The mixture A₂B in a three-dimensional trap, with Gaussian forces

Two bosons A of mass 1 and one particle B of mass 4 move in ℝ³, each with p²/2m + ½mx² (ħ = ω = 1). A pair at distance r has V = 4 exp(−r²/4) for AA and V = −6 exp(−r²/4) for AB. E is the ground-state energy.

Bounds, including those on the pairs' levels, are rounded outwards (lower ones down, upper ones up). The gap and percentages come from the printed numbers.

The total mass is 2 + 4 = 6. Post's identity makes H − 3/2 a sum of pair terms ½wp² + ½kr² + V, with k = mm′/6 and w = (m + m′)²/(6mm′). Bazley's projection certifies their levels.
pair | number | k | w | √(wk) | first order | level ≥
AA | 1 | 1/6 | 2/3 | 0.3333 | 0.5000 + 2.1773 | 1.5197
AB | 2 | 2/3 | 25/24 | 0.8333 | 1.2500 − 3.9903 | −3.2661
So E ≥ 1.5 + 1.5197 − 2 × 3.2661 = −3.5125.

The internal kinetic energy of A₂ can be reshared, since any normalized mix of pᵢ − P/N, pⱼ − P′/N′ and two species' relative momentum is conjugate to r, with P and P′ their total momenta. A share s from N bosons of total mass M gives like pairs w = 4s/M, and n unlike pairs √w = Σ√(s(N − 1)²/Mn) + √((M + M′)²/6MM′n). A gives 0.06 (was 1/3) to AA and 0.94 (was 2/3) to AB (0.30 s to optimize).
pair | w, rounded down | √(wk) | first order | level ≥
AA | 0.06 × 2 ≥ 0.12000 | 0.1414 | 0.2121 + 2.9973 | 1.3167
AB | [√(0.94 × 1/4) + √(3/8)]² ≥ 1.2037 | 0.8958 | 1.3437 − 3.8858 | −3.0767
Now E ≥ 1.5 + 1.3167 − 2 × 3.0767 = −3.3367.

From above take exp(−½Σar²), with a = −0.086 for AA and 1.3 for AB. A pair has ⟨r²⟩ = (3/2)R and ⟨exp(−r²/4)⟩ = (1 + R/4)^(−3/2), where R is its resistance in a network of conductances a. Modes within A have stiffness −2 × 0.086 + 1 × 1.3 = 1.128. Energies are rounded up.
pair | R | (3/4)a(1/m + 1/m′) | (3/4)kR | ⟨V⟩ | all such pairs
AA | 2/1.128 ≈ 1.77305 | −0.1290 | 0.2217 | 2.3070 | 2.3997
AB | (1/2)/1.128 + 1/2.600 ≈ 0.8279 | 1.2188 | 0.4140 | −4.5248 | −5.7840
With the centre of mass, E ≤ −1.8843.

So −3.3367 ≤ E ≤ −1.8843. The gap 1.4524 is 13% of the trial state's Σ|⟨V⟩| = 11.4, and resharing closed 11% of Post's. Gaussians of the unrounded widths overshoot the reshared levels by totals of 1.2628 for AA and 0.1127 for AB, leaving 0.0769 for the trial state's extra kinetic energy and rounding. Attraction wins, as E is below the free 4.5. Without the trap this state has internal energy −4.434 or less, so some of the atoms bind by themselves.

Changing only AB gives:
V for AB | A's share to AB | Post | reshared | upper
6 exp(−r²/4) | 0.55 | 11.077 | 11.084 | 11.948
−3 exp(−r²/4) | 0.9 | 1.205 | 1.296 | 2.457
−12 exp(−r²/4) | 0.967 | −13.517 | −13.189 | −11.407